One electron on the bare nuclei of C₂H₄FNO₃ (SMILES O=[N+]([O-])C(F)CO)

The 11 nuclei of C₂H₄FNO₃ are fixed by this idealized Z-matrix, in bohr and degrees:
O1
N2 O1 2.35
O3 N2 2.35 O1 125
C4 N2 2.85 O1 118 O3 180
F5 C4 2.55 N2 105 O1 −60
C6 C4 2.85 N2 109 O1 55
O7 C6 2.7 C4 110 N2 165
H8 C4 2.05 N2 110 O1 180
H9 C6 2.05 C4 111 N2 −80
H10 C6 2.05 C4 112 N2 45
H11 O7 1.85 C6 107 C4 170
One nonrelativistic electron in ℝ³ has H = −½Δ − Σ Zᵢ/rᵢ in atomic units. We enclose the deepest levels of this ion, C₂H₄FNO₃⁵⁵⁺.

Bounds are rounded outwards (lower ones down, upper ones up). Percentages come from the printed numbers.

Near a nucleus Z, the other 10 attract by Φ + U₁ + U₂ + …, where the multipole Uₗ has the angular mean square (Mₗrˡ)²/(2l+1), so M₁ is the field. Its 1s level should be near e = −Z²/2 − Φ. Distances are shown rounded, but all sums use them unrounded.
O1: Φ = 7/2.35 + 8/4.17 + 6/4.46 + 9/5.15 + 6/5.38 + 8/8.02 + 1/6.14 + 1/5.33 + 1/5.59 + 1/8.97 ≈ 10.741, so e ≈ −42.741. The fields, 1.3 from N2, 0.46 from O3, 0.34 from F5, 0.30 from C4 and 6 more, combine to M₁ = 2.40; M₂ = 0.652 and M₃ = 0.235.
N2: Φ = 2×8/2.35 + 6/2.85 + 9/4.29 + 6/4.64 + 8/7.001 + 1/4.04 + 1/5.43 + 1/4.93 + 1/8.31 ≈ 14.203, so e ≈ −38.703. The fields, 1.4 from O1, 1.4 from O3, 0.74 from C4, 0.49 from F5 and 6 more, combine to M₁ = 0.384; M₂ = 0.833 and M₃ = 0.505.
O3: Φ = 8/4.17 + 7/2.35 + 6/4.44 + 9/6.05 + 6/6.45 + 8/8.52 + 1/4.62 + 1/7.60 + 1/6.35 + 1/9.96 ≈ 10.212, so e ≈ −42.212. The fields, 1.3 from N2, 0.46 from O1, 0.30 from C4, 0.25 from F5 and 6 more, combine to M₁ = 2.41; M₂ = 0.693 and M₃ = 0.245.
C4: Φ = 8/4.46 + 7/2.85 + 8/4.44 + 9/2.55 + 6/2.85 + 8/4.55 + 1/2.05 + 1/4.06 + 1/4.09 + 1/6.12 ≈ 14.585, so e ≈ −32.585. The fields, 1.4 from F5, 0.86 from N2, 0.74 from C6, 0.41 from O3 and 6 more, combine to M₁ = 1.18; M₂ = 0.314 and M₃ = 0.374.
F5: Φ = 8/5.15 + 7/4.29 + 8/6.05 + 6/2.55 + 6/4.36 + 8/5.59 + 1/3.81 + 1/4.56 + 1/6.11 + 1/7.02 ≈ 10.458, so e ≈ −50.958. The fields, 0.92 from C4, 0.38 from N2, 0.32 from C6, 0.30 from O1 and 6 more, combine to M₁ = 2.10; M₂ = 0.462 and M₃ = 0.136.
C6: Φ = 8/5.38 + 7/4.64 + 8/6.45 + 6/2.85 + 9/4.36 + 8/2.7 + 1/4.12 + 2×1/2.05 + 1/3.69 ≈ 12.857, so e ≈ −30.857. The fields, 1.1 from O7, 0.74 from C4, 0.47 from F5, 0.33 from N2 and 6 more, combine to M₁ = 1.25; M₂ = 0.410 and M₃ = 0.271.
O7: Φ = 8/8.02 + 7/7.001 + 8/8.52 + 6/4.55 + 9/5.59 + 6/2.7 + 1/4.89 + 1/3.77 + 1/3.86 + 1/1.85 ≈ 9.359, so e ≈ −41.359. The fields, 0.82 from C6, 0.29 from H11, 0.29 from C4, 0.29 from F5 and 6 more, combine to M₁ = 1.66; M₂ = 0.416 and M₃ = 0.170.

Cutting space into disjoint balls and their exterior, with Neumann conditions, lowers every level. For a nucleus alone in a ball of radius d, the slopes of hydrogen's regular s and p solutions at Zd give floors, in units of Z²: F (d = 1.1) has its first two levels above −0.501×81 and −0.142×81; O (d = 0.7) has its first two levels above −0.503×64 and −0.181×64; N (d = 0.8) has its first two levels above −0.503×49 and −0.181×49; C (d = 0.9) has its first two levels above −0.504×36 and −0.183×36; H (d = 0.5) has no level under −3.056. In N2's ball the others attract by at most Σ Z/(distance − 0.8) ≈ 2×8/1.55 + 6/2.05 + 9/3.49 + 6/3.84 + 8/6.20 + 1/3.24 + 1/4.63 + 1/4.13 + 1/7.51, which rounds up to 19.6. The exterior's potential is harmonic, so it is lowest on some ball's surface. For each ball, here are that attraction, the floors under its first two levels, and the floor under the potential on its surface.
ball | others | first | second | surface
O1 | 13.3 | −45.5 | −24.9 | −24.8
N2 | 19.6 | −44.3 | −28.5 | −28.4
O3 | 12.6 | −44.8 | −24.2 | −24.1
C4 | 20.6 | −38.8 | −27.2 | −27.3
F5 | 14.6 | −55.2 | −26.2 | −22.8
C6 | 17.7 | −35.9 | −24.3 | −24.4
O7 | 11.4 | −43.6 | −23.0 | −22.9
H8 (the worst H) | 16.0 | −19.1 | – | −18.0
So at most 7 levels lie under ρ = −28.5, set by N2's second level, and the ground energy is at least −55.2, against −1568 for the united atom.

With that count, Temple's lower bound lies about σ²/(−28.5 − e) under the energy of a trial function with variance σ². A plain 1s has σ² ≈ M₁²/Z² + 9M₂²/2Z⁴ + 45M₃²/Z⁶. The factor 1 + Σ Uₗ(1/(lZ²) + r/((l+1)Z)), over l ≤ L, cancels those multipoles and gains about 9M₁²/4Z⁴ + 15M₂²/2Z⁶ + 525M₃²/8Z⁸.
O1: σ² ≈ 2.40²/64 + 0.652²/910 + 0.235²/5825 ≈ 0.090, and with every remainder bounded it is at most 0.091, costing 0.091/14.2 = 0.0064. Polarizing gains 0.0032 + 1.2×10⁻⁵ + 2.2×10⁻⁷, and leaves σ² ≤ 0.00079, 9.4×10⁻⁵, 7.9×10⁻⁵ for L = 1, 2, 3.
N2: σ² ≈ 0.384²/49 + 0.833²/534 + 0.505²/2614 ≈ 0.0044, and with every remainder bounded it is at most 0.0045, costing 0.0045/10.2 = 0.00044. Polarizing gains 0.00014 + 4.4×10⁻⁵ + 2.9×10⁻⁶, and leaves σ² ≤ 0.0015, 0.00011, 5.8×10⁻⁶ for L = 1, 2, 3.
O3: σ² ≈ 2.41²/64 + 0.693²/910 + 0.245²/5825 ≈ 0.091, and with every remainder bounded it is at most 0.092, costing 0.092/13.7 = 0.0067. Polarizing gains 0.0032 + 1.4×10⁻⁵ + 2.3×10⁻⁷, and leaves σ² ≤ 0.00088, 9.8×10⁻⁵, 8.1×10⁻⁵ for L = 1, 2, 3.
C4: σ² ≈ 1.18²/36 + 0.314²/288 + 0.374²/1037 ≈ 0.039, and with every remainder bounded it is at most 0.040, costing 0.040/4.09 = 0.0098. Polarizing gains 0.0024 + 1.6×10⁻⁵ + 5.5×10⁻⁶, and leaves σ² ≤ 0.00050, 0.00024, 7.2×10⁻⁵ for L = 1, 2, 3.
F5: σ² ≈ 2.10²/81 + 0.462²/1458 + 0.136²/11810 ≈ 0.055, and with every remainder bounded it is at most 0.055, costing 0.055/22.5 = 0.0024. Polarizing gains 0.0015 + 3.0×10⁻⁶ + 2.8×10⁻⁸, and leaves σ² ≤ 0.00023, 2.0×10⁻⁵, 1.8×10⁻⁵ for L = 1, 2, 3.
C6: σ² ≈ 1.25²/36 + 0.410²/288 + 0.271²/1037 ≈ 0.044, and with every remainder bounded it is at most 0.045, costing 0.045/2.36 = 0.019. Polarizing gains 0.0027 + 2.7×10⁻⁵ + 2.9×10⁻⁶, and leaves σ² ≤ 0.00081, 0.00018, 8.3×10⁻⁵ for L = 1, 2, 3.
O7: σ² ≈ 1.66²/64 + 0.416²/910 + 0.170²/5825 ≈ 0.043, and with every remainder bounded it is at most 0.044, costing 0.044/12.9 = 0.0034. Polarizing gains 0.0015 + 5.0×10⁻⁶ + 1.1×10⁻⁷, and leaves σ² ≤ 0.00029, 2.6×10⁻⁵, 1.9×10⁻⁵ for L = 1, 2, 3.

Lehmann's method treats the 7 functions together: if (H−λ)(H−ρ) is negative on the span of m of them, m levels lie between λ and ρ. Terms between sites are bounded by Cauchy–Schwarz. This and Ritz's upper bounds take 1.0 s of interval arithmetic. The table has each level's enclosure without polarization, its widths before rounding as L grows, and the best enclosure.
level | near | L=0 | widths at L=1, 2, 3 | best | width/Φ
1 | F5 | [−50.9601, −50.9576] | 1×10⁻⁵, 8×10⁻⁷, 7×10⁻⁷ | [−50.9591596, −50.9591589] | 7×10⁻⁶%
2 | O1 | [−42.7479, −42.7414] | 5×10⁻⁵, 6×10⁻⁶, 5×10⁻⁶ | [−42.744644, −42.744638] | 6×10⁻⁵%
3 | O3 | [−42.2191, −42.2123] | 6×10⁻⁵, 6×10⁻⁶, 5×10⁻⁶ | [−42.215551, −42.215545] | 6×10⁻⁵%
4 | O7 | [−41.3622, −41.3587] | 2×10⁻⁵, 2×10⁻⁶, 1×10⁻⁶ | [−41.360289, −41.360286] | 3×10⁻⁵%
5 | N2 | [−38.70366, −38.70321] | 0.0001, 1×10⁻⁵, 6×10⁻⁷ | [−38.7034036, −38.7034029] | 5×10⁻⁶%
6 | C4 | [−32.5951, −32.5853] | 0.0001, 6×10⁻⁵, 2×10⁻⁵ | [−32.58779, −32.58777] | 0.0001%
7 | C6 | [−30.876, −30.856] | 0.0003, 7×10⁻⁵, 3×10⁻⁵ | [−30.85940, −30.85935] | 0.0004%

The O levels spread over at least 1.38, from O1 up to O7. The C levels spread over at least 1.72, from C4 up to C6. To more digits O3's e is in [−42.2123278, −42.2123277], so level 3 lies between 0.00321 and 0.00323 below it. The balls' −55.2 was 8.3% too low.